Heat-bath dynamics of the paths of a 3-state Markov chain

A doubly infinite sequence of the letters a, b, c is a stationary Markov chain, whose transition matrix is [[2,1,3], [4,0,2], [3,1,2]]/6. At rate 1 each site is redrawn given all the others. Bound the generator's gap Δ in equilibrium.

All bounds are rounded outwards (lower ones down, upper ones up). The percentage width comes from the printed bounds, as does the percentage after “at least”, which is rounded down.

Minus the generator is H = Σhᵢ, with projectors hᵢ = 1 − (conditional average over site i). In each context, with a dot for that site, the odds of a:b:c are
4:4:9 in a·a
2:0:3 in a·b
3:1:3 in a·c
4:0:3 in b·a
2:0:1 in b·b
3:0:1 in b·c
3:2:3 in c·a
3:0:2 in c·b
9:2:4 in c·c
The moves connect all fillings of 2 or more sites, so only constants are invariant.

Path coupling gives Δ ≥ κ if a one-site difference between two copies always heals faster, by κ, than it spreads. The same update rule extends to forbidden configurations, so the copies may pass through those. The difference heals at rate 1, and spreads at the total variation by which it shifts a neighbour's law. When the site beyond is a, b, c, that is:
difference | left | right | worst total
a/b | 4/17, 2/21, 1/4 | 40/119, 4/15, 9/28 | 279/476
a/c | 23/119, 5/28, 9/40 | 21/136, 1/5, 6/35 | 17/40
b/c | 6/35, 1/12, 2/15 | 1/4, 1/15, 3/20 | 59/140
So κ = 1 − 279/476 = 197/476.

H² is H plus anticommutators, and only nearby ones can be negative. They obey {hᵢ,hⱼ} ≥ −c(hᵢ + hⱼ), with c the largest canonical correlation below 1 between the two sites, given the rest. The leading cases, one for each nonzero value:
context | joint weights | c²
a··a | [[4,4,9], [4,0,3], [9,6,9]] | 70805x² − 5756x + 81 = 0, x = 0.0632
a··b | [[4,0,6], [4,0,2], [9,0,6]] | 16/357
a··c | [[12,4,12], [12,0,4], [27,6,12]] | 83300x² − 5479x + 54 = 0, x = 0.0537
b··a | [[4,4,9], [0,0,0], [3,2,3]] | 0.0262
b··b | [[4,0,6], [0,0,0], [3,0,2]] | 10²/(10·5·7·8) = 1/28
b··c | [[12,4,12], [0,0,0], [9,2,4]] | 0.0298
c··a | [[12,12,27], [8,0,6], [12,8,12]] | 190400x² − 16695x + 216 = 0, x = 0.0719
c··b | [[6,0,9], [4,0,2], [6,0,4]] | 19/360
c··c | [[9,3,9], [6,0,2], [9,2,4]] | 126000x² − 9305x + 81 = 0, x = 0.0638
So c ≤ 0.269: H² ≥ (1 − 2c)H gives Δ ≥ 0.462.

The transfer matrix on a, b, c is [[2,1,3], [4,0,2], [3,1,2]]/6. From (6x + 1)²(x − 1) = 0 its top eigenvalue is 1, with left vector (22, 7, 20) and right (1, 1, 1). So P(aa) = 22/147, P(ab) = 11/147, P(ac) = 11/49, P(ba) = 2/21, P(bc) = 1/21, P(ca) = 10/49, P(cb) = 10/147, P(cc) = 20/147.

Upper bounds. A test function Σₓe^(ikx)uₓ gives Δ ≤ f/S, its Dirichlet form over its variance, per site. Below, [w] is 1 where the string w occurs and 0 elsewhere. For u = [a] − [b] at k = π, f sums probability × rate × |change|² over one direction of each move that contributes: a(b→a)a 22/441 × 4/17 × 4; a(b→a)c 11/441 × 3/7 × 4; a(c→a)a 11/98 × 4/17 × 1; a(c→a)b 11/294 × 2/5 × 1; a(c→a)c 11/147 × 3/7 × 1; a(c→b)a 11/98 × 4/17 × 1; a(c→b)c 11/147 × 1/7 × 1; b(c→a)a 1/42 × 4/7 × 1; b(c→a)b 1/126 × 2/3 × 1; b(c→a)c 1/63 × 3/4 × 1; c(b→a)a 20/441 × 3/8 × 4; c(b→a)c 10/441 × 3/5 × 4; c(c→a)a 10/147 × 3/8 × 1; c(c→a)b 10/441 × 3/5 × 1; c(c→a)c 20/441 × 3/5 × 1; c(c→b)a 10/147 × 1/4 × 1; c(c→b)c 20/441 × 2/15 × 1. S is the Fourier sum of the covariances at all distances, and both come from unrounded values. The best few distinct bounds from each length of string, with k the best multiple of π/2 or π/3 for each u:
u | mean | covariance at distance 0, 1, … | k | S | f | Δ ≤
[a] | 22/49 | 594/2401, −374/7203, 451/43218 | π | 66/175 | 0.2236 | 0.593
[b] | 1/7 | 6/49, −1/49, 1/294 | π | 6/35 | 0.1132 | 0.661
[a] − [b] | 15/49 | 1196/2401, −274/2401, 523/21609 | π | 964/1225 | 0.443 | 0.563
[a] − [c] | 2/49 | 2054/2401, −347/2401, 0.0244 | π | 1474/1225 | 0.7955 | 0.662
[ac] | 11/49 | 418/2401, −121/2401, 55/9604 | π | 352/1225 | 643/2380 | 0.941
[ca] | 10/49 | 390/2401, −100/2401, 45/4802 | π | 66/245 | 214/833 | 535/561
[aca] | 11/98 | 957/9604, −121/9604, 297/19208 | π | 803/4900 | 0.176 | 1.08
[cac] | 5/49 | 220/2401, −25/2401, 145/9604 | π | 36/245 | 0.170 | 1.16
Optimizing u on 2, 3, 4, 5, 6 sites (5, 14, 38, 104, 284 parameters, 0.6 s) gives Δ ≤ 0.5622, 0.560593, 0.560575, 0.560575, 0.560575 at k = π.

Lower bounds. Let εₘ be the least nonzero level of m consecutive terms with the worst fixed boundary. Terms more than 1 apart commute, so their products are ≥ 0, and ‖h‖ ≤ 1. Squaring the block and adding its translates, as Knabe did, then gives Δ ≥ (mεₘ − 1)/(m − 1). Gosset and Mozgunov's weights j(m + 1 − j) on the terms give (35/32)(ε₅ − 1/7) at m = 5. A semidefinite program also finds a γ for which H² − γH splits into positive m-term pieces and positive distant products, so Δ ≥ γ.
m | largest matrix | εₘ ≥ | that boundary | Knabe | Gosset–Mozgunov | unknowns in the program | γ | seconds
2 | 8 | 0.7318 | c…a | 0.4636 | 0.4636 | 17 | 0.527 | 0.05
3 | 22 | 0.6586 | c…c | 0.4879 | 0.498 | 178 | 0.5592 | 0.1
4 | 60 | 0.6229 | c…c | 0.4972 | 0.503 | 1470 | 0.560531 | 2
5 | 164 | 0.6036 | c…c | 0.5045 | 0.503 | – | not run | 0.09

So 0.560531 ≤ Δ ≤ 0.560575, a width of 0.0078% of the upper bound. The level ε₅ exceeds Δ by at least 7.6%.